A stack of four layers of electrons and holes

Fermions with the Coulomb interaction fill parallel planes, each with density 1/(πr_s²) and a neutralizing background in that plane, with no tunnelling. In Hartree units, we bound the ground-state energy per particle, ε, for d = 10, 15 and 40.

Layer | Height z | Charge | r_s | Flavours | Mass
1 | 0 | −1 | 20 | 1 | 1
2 | d | 1 | 30 | 1 | 0.5
3 | 2d | −1 | 30 | 4 | 1
4 | 3d | 1 | 15 | 2 | 0.5

Bounds on ε are rounded outwards (lower ones down, upper ones up). Gaps and the trial's gain come from the printed numbers.

A layer with ν flavours has kinetic energy at least t = 1/(ν m r_s²), and its Fermi sea has the exchange energy −8/(3π√ν r_s). From above, each layer is independently a sea, a polarized sea or a crystal (a polarized determinant of Gaussians on a triangular lattice). Let x be its share of the particles.

Layer | Share x | t | Exchange | Best state | Kinetic | Potential
1 | 9/33 | 0.00250 | −0.0424 | crystal | 0.00592 | −0.05065
2 | 4/33 | 0.00222 | −0.0283 | crystal | 0.00445 | −0.03313
3 | 4/33 | 0.000278 | −0.0141 | crystal | 0.00308 | −0.03426
4 | 16/33 | 0.00444 | −0.0400 | crystal | 0.01276 | −0.06289
So Σxt = 0.00314 and ε ≤ −0.0437.

From below (Onsager, Lieb–Narnhofer), smear each charge of layer i, and its background, over a ball of radius Rᵢ, and let zᵢⱼ be the layers' distances. By Newton's theorem that can only lower repulsion, and leaves attraction alone if Rᵢ + Rⱼ ≤ zᵢⱼ. The smeared energy is positive, once the self-energies 3x/(5R) are added. A sheet's potential is −2πn|z|, so unsmearing the backgrounds costs xᵢ⟨|zᵢⱼ + h − h′| − zᵢⱼ⟩/r_s,j² for each ordered pair of layers, h and h′ being heights in their balls. Within a layer that's 18xR/(35r_s²). For hollow shells 3/5 and 18/35 become 1/2 and 2/3.

d = 10 | 1 | 2 | 3 | 4
R | 5.9 | 4.1 | 3.5 | 6.5
R/r_s | 0.30 | 0.14 | 0.12 | 0.43
self-energy | 0.02773 | 0.01774 | 0.02078 | 0.04476
own background | 0.00207 | 0.00028 | 0.00024 | 0.00720
Opposite charges about touch for 1–2 (5.9 + 4.1 ≤ 10) and 3–4 (3.5 + 6.5 ≤ 10). No two layers' balls overlap. So ε ≥ 0.00314 − 0.11101 − 0.00979, which certifies −0.1177.

d = 15 | 1 | 2 | 3 | 4
R | 8.7 | 6.3 | 5.6 | 9.4
R/r_s | 0.44 | 0.21 | 0.19 | 0.63
self-energy | 0.01881 | 0.01154 | 0.01299 | 0.03095
own background | 0.00305 | 0.00044 | 0.00039 | 0.01042
Opposite charges about touch for 1–2 (8.7 + 6.3 ≤ 15) and 3–4 (5.6 + 9.4 ≤ 15). No two layers' balls overlap. So ε ≥ 0.00314 − 0.07429 − 0.01430, which certifies −0.0855.

d = 40 | 1 | 2 | 3 | 4
R | 20.8 | 19.2 | 20.8 | 16.2
R/r_s | 1.0 | 0.64 | 0.69 | 1.1
self-energy | 0.00787 | 0.00379 | 0.00350 | 0.01796
own background | 0.00729 | 0.00133 | 0.00144 | 0.01795
Opposite charges about touch for 1–2 (20.8 + 19.2 ≤ 40) and 2–3 (19.2 + 20.8 ≤ 40). No two layers' balls overlap. So ε ≥ 0.00314 − 0.03312 − 0.02801, which certifies −0.0580.

ε ≥ | d = 10 | d = 15 | d = 40
equal shells | −0.1073 (R = 5) | −0.0791 (R = 7.5) | −0.0613 (R = 15.5)
unequal shells | −0.1021 | −0.0772 | −0.0596
unequal balls | −0.1177 | −0.0855 | −0.0580
best gap/0.0468, the trial's gain over Σxt | 125% | 72% | 31%